Quantum Max Cut on a bipartite graph with 13 vertices and 20 edges

On 13 qubits, hᵢⱼ = (1 − SWAPᵢⱼ)/2 projects on a singlet. Bound the top eigenvalue λ of Σ hᵢⱼ over the 20 edges 1–2, 2–3, 2–8, 2–11, 3–4, 3–7, 3–9, 3–12, 4–5, 4–8, 4–11, 6–7, 7–8, 7–11, 8–9, 8–12, 9–10, 9–11, 11–12, 12–13.

Bounds are rounded outwards (lower ones down, upper ones up). Percentages come from the printed bounds, and the share of λ that the cut achieves is rounded down.

Any state's score bounds λ from below. A maximum cut, {1,3,5,6,8,10,11,13} | {2,4,7,9,12}, takes every edge, and scores 20/2 as a product state. Singlets on the matching 2–11, 4–5, 6–7, 9–10, 12–13 leave 1/4 on the other edges, and score 5 + 15/4 = 8.75.

From above, a star of d edges has Σh ≤ (d+1)/2, so the positive parts of 2⟨h⟩ − 1 form a fractional matching. Its dual, yᵢ + yⱼ ≥ 1 with y = 1 on {2,4,7,9,12} (0 elsewhere), gives λ ≤ (20 + 5)/2 = 12.5.

Squares of Hermitian operators are nonnegative, and expand by h² = h and {hᵢⱼ, hᵢₖ} = (hᵢⱼ + hᵢₖ − hⱼₖ)/2. Images are under the 720 symmetries generated by (9 12)(10 13), (6 10)(7 9), (8 11), (4 7)(5 6), (3 8) and (1 5)(2 4).
  (8 − 4h₁,₂ − 3(h₂,₃ + h₂,₈ + h₂,₁₁))² = 64 − 30h₁,₂ − 24(h₂,₃ + h₂,₈ + h₂,₁₁) − 6(h₁,₃ + h₁,₈ + h₁,₁₁) − 4.5(h₃,₈ + h₃,₁₁ + h₈,₁₁), weight 1, 5 images
  (3 − (h₂,₃ + h₃,₄ + h₃,₇ + h₃,₉ + h₃,₁₂))² = 9 − 3(h₂,₃ + h₃,₄ + h₃,₇ + h₃,₉ + h₃,₁₂) − 0.5(h₂,₄ + h₂,₇ + h₂,₉ + h₂,₁₂ + h₄,₇ + h₄,₉ + h₄,₁₂ + h₇,₉ + h₇,₁₂ + h₉,₁₂), weight 2, 3 images
The weighted sum is ≥ 0, with constant 5×64 + 3×2×9 = 374. Dropping non-edges, each coefficient of −h should reach 30:
  1–2, 4–5, 6–7, 9–10, 12–13: 30
  15 edges like 2–3: 24 + 2×3 = 30
So λ ≤ 374/30 < 12.4667.

Diagonalization certifies 12.03867 ≤ λ ≤ 12.03868. Measured from the lower end, the stars are 3.8% off and these squares 3.6%. At level k of a hierarchy, a semidefinite program finds the best sum of squares of degree-k polynomials in Paulis or swaps:
  Pauli level 1 (7 moments): λ ≤ 20.0001, 66% off
  swap level 1 (45 moments): λ ≤ 12.1554, 0.97% off
  Pauli level 2 (45 moments, 0.1 s): λ ≤ 12.0664, 0.23% off
  swap level 1 plus products of two edges (82 moments, 0.3 s): λ ≤ 12.03968, 0.0084% off

Uncertified ⟨h⟩ at swap level 1 (in brackets, the top eigenstate), for one edge of each symmetry class: 0.71 (0.71) on 1–2, 0.58 (0.57) on 2–3.

Total spin 13/2 scores 0. For each lower total spin S, the top eigenvalue, and its bound from swap level 1 with ⟨hS²⟩ = S(S+1)⟨h⟩ imposed:
  S = 11/2, irrep [12,1], dimension 13 − 1 = 12: x/2 ≈ 4.232, where x² − 10x + 13 = 0; bound 4.233
  S = 9/2, irrep [11,2], dimension 78 − 13 = 65: 7.454; bound 7.479
  S = 7/2, irrep [10,3], dimension 286 − 78 = 208: 9.662; bound 9.767
  S = 5/2, irrep [9,4], dimension 715 − 286 = 429: 10.956; bound 11.181
  S = 3/2, irrep [8,5], dimension 1287 − 715 = 572: 12.039; bound 12.152
  S = 1/2, irrep [7,6], dimension 1716 − 1287 = 429: 11.574; bound 11.839
Only S = 3/2 has a bound reaching λ.

By the printed squares alone, the cut achieves 10/12.4667 ≥ 80.2% of λ.